Twelve spin-polarized electrons on Haldane's sphere at 2l = 20 with softened Coulomb repulsion

N = 12 spin-polarized electrons share the 21 orbitals of one Landau level on a sphere, a finite shell with l = 10. That is one flux quantum below the value 2l = (5/3) N + 1 of Jain's ν = 3/5 state. With n_m the number of pairs of angular momentum 2l − m (m odd), and Haldane's pseudopotentials V_m as coefficients,
H = 0.3223 n₁ + 0.2532 n₃ + 0.2172 n₅ + 0.1953 n₇ + 0.1809 n₉ + 0.1709 n₁₁ + 0.1639 n₁₃ + 0.1591 n₁₅ + 0.156 n₁₇ + 0.1544 n₁₉.
These are the rounded values for 1/√(r² + 4) (in units of e²/εℓ) in the n = 0 Landau level, with r the chord in magnetic lengths ℓ and radius √10. There is no neutralizing background. Bound the ground-state energy E.

Bounds are rounded outwards (lower ones down, upper ones up), and the certificate's constant down. Gaps come from the printed numbers, and the shares of the excess are rounded to sum to 100%.

The 10 numbers n_m ≥ 0 sum to 66. Spread evenly over the pair states they give 14.649, the mean energy of all 293,930 states. The occupations 011111000000111111100 of the L_z orbitals give E ≤ 14.349. An unrestricted determinant (0.2 s) gives E ≤ 14.310. The best vector in 8,150 occupation states (1 s) gives E ≤ 14.236. Gaps to the best upper bound are given as shares of the 0.413 gained below that mean.

Minimizing ⟨H⟩ over mean n_m, under conditions that every state obeys, bounds E from below. The rank-k density multipole has the square G_k = 12 + 2 Σ R_k(m) n_m ≥ 0, where the 6j symbol in R_k(m) = 21(−1)^m{10 10 20−m; 10 10 k} makes it a polynomial in x = (20 − m)(21 − m)/220 − 1: R₁ = x, R₂ = (660 x² + 3 x − 220)/437. The nine holes form h_m = n_m − (1/7) w_m ≥ 0 pairs in a channel of w_m states, so n₁ ≥ 39/7, n₃ ≥ 5, n₅ ≥ 31/7 and so on.
With G₁ alone, the minimum 13.338 has n₅ = 594/29 and n₇ ≈ 45.52, where R₁ ≈ 0.091, −0.173 and G₁ = 0. Dually, with rounded multipliers, every V_m ≥ 0.2096 + 0.0831 R₁, and Σ R_k n_m ≥ −6, so E ≥ 66·0.2096 − 6·0.0831 ≥ 13.335.
With G₁ and G₂ alone, the minimum 13.939 has n₃ = 615/38, n₅ = 582/17 and n₁₉ ≈ 15.58, where R₂ ≈ −0.270, −0.490, 0.973 and G₁ = G₂ = 0. Dually, again with rounded multipliers, every V_m ≥ 0.2228 + 0.0982 R₁ + 0.0297 R₂, so E ≥ 66·0.2228 − 6·0.1279 ≥ 13.937.
With G₁, …, G₃ alone, the minimum 14.110 has n₁ ≈ 0.383, n₃ ≈ 34.39, n₁₁ ≈ 23.03 and n₁₃ = 418/51, where R₃ ≈ −0.113, −0.449, 0.379, 0.092 and G₁ = G₂ = G₃ = 0.
With G₁, …, G₄ alone, the minimum 14.152 has n₁ ≈ 3.02, n₃ ≈ 28.22, n₉ ≈ 18.54, n₁₁ ≈ 10.67 and n₁₉ ≈ 5.55, where R₄ ≈ −0.383, −0.134, −0.098, −0.402, 0.909 and G₁ = G₂ = G₃ = G₄ = 0.
Each row gives the bound, and the multipole that its minimum violates most, both from unrounded n_m.
conditions | E ≥ | gap | worst multipole | time
G_k, k ≤ 1 | 13.338 | 217% | G₂ = −50 | <1 ms
G_k, k ≤ 2 | 13.939 | 72% | G₃ = −42 | <1 ms
G_k, k ≤ 3 | 14.110 | 31% | G₄ = −22 | <1 ms
G_k, k ≤ 4 | 14.152 | 20% | G₁₁ = −10 | 1 ms
G_k, k ≤ 5 | 14.152 | 20% | G₁₁ = −10 | 1 ms
G_k, k ≤ 6 | 14.152 | 20% | G₁₁ = −10 | 2 ms
G_k, k ≤ 8 | 14.152 | 20% | G₁₁ = −10 | 2 ms
G_k, k ≤ 10 | 14.156 | 19% | G₁₁ = −8.2 | 3 ms
G_k, k ≤ 12 | 14.161 | 18% | all ≥ 0 | 4 ms
all G_k, holes | 14.172 | 15% | all ≥ 0 | 10 ms
Onsager's choice, subtracting the potential's own multipole expansion, gives 14.122 (gap 28%).

A rounded certificate for the full linear program subtracts
0.0508 G₁ + 0.01807 G₂ + 0.00416 G₃ + 0.00014 G₁₂ + 0.01149 h₁ + 0.00038 h₇ + 0.00046 h₉ + 0.00055 h₁₇ + 0.0007 h₁₉
from H, leaving the constant −0.81020 and pair energies ≥ 0.22700. So E ≥ 66·0.22700 − 0.81020 ≥ 14.171. The best trial state's excess of 0.065 over that sits, by unrounded values, in h₁ (39%), G₂ (27%), G₃ (21%) and G₁ (4%), with the other 9% in smaller terms. The unrounded certificate, which isn't printed, proves the stronger 14.172.

For cubic O, O†O + OO† has no three-body part, so it constrains the n_m too. Its positivity for O = a†a†a† (T1: 25 blocks up to 4×4, 50 ms) gives 14.178 (gap 14%). Adding O = a†a†a (T2: 29 blocks up to 10×10, 0.1 s) gives 14.208 (gap 6.8%). In all, 14.208 ≤ E ≤ 14.236, with the lower bound from the run with T2, whose own certificate isn't printed.

The mean n_m at each optimum, and the structure factor from all the unrounded n_m (uncertified):
m | x | spread evenly | linear program | + T1, T2 | best trial
1 | 0.73 | 12.26 | 5.57 | 6.81 | 7.73
3 | 0.39 | 11.00 | 16.95 | 15.42 | 13.84
5 | 0.09 | 9.74 | 14.06 | 11.19 | 10.76
7 | −0.17 | 8.49 | 3.86 | 7.21 | 8.52
9 | −0.40 | 7.23 | 3.29 | 6.30 | 7.10
11 | −0.59 | 5.97 | 8.64 | 6.53 | 6.04
13 | −0.75 | 4.71 | 8.80 | 5.87 | 4.98
15 | −0.86 | 3.46 | 3.40 | 4.04 | 3.73
17 | −0.95 | 2.20 | 1.00 | 2.00 | 2.34
19 | −0.99 | 0.94 | 0.43 | 0.62 | 0.96
G_k/12 for k = 1, …, 12, linear program: 0, 0, 0, 0.22, 2.25, 0.91, 0.32, 0.86, 0.40, 0.27, 0.13, 0.
+ T1, T2: 0.00, 0.04, 0.16, 0.56, 1.39, 0.92, 0.72, 0.53, 0.38, 0.28, 0.24, 0.26.
Best trial: 0.005, 0.08, 0.26, 0.73, 0.99, 0.86, 0.70, 0.52, 0.41, 0.34, 0.33, 0.35.

Adding ⟨H⟩ ≤ 14.236 and extremizing each quantity proves that every ground state has 6.56 ≤ ⟨n₁⟩ ≤ 8.67, 10.08 ≤ ⟨n₃⟩ ≤ 17.26, 4.56 ≤ ⟨G₅⟩ ≤ 20.02 and G₁ ≤ 0.522. As L(L + 1) = 110 G₁, its angular momentum is L ≤ 7, out of a possible 54.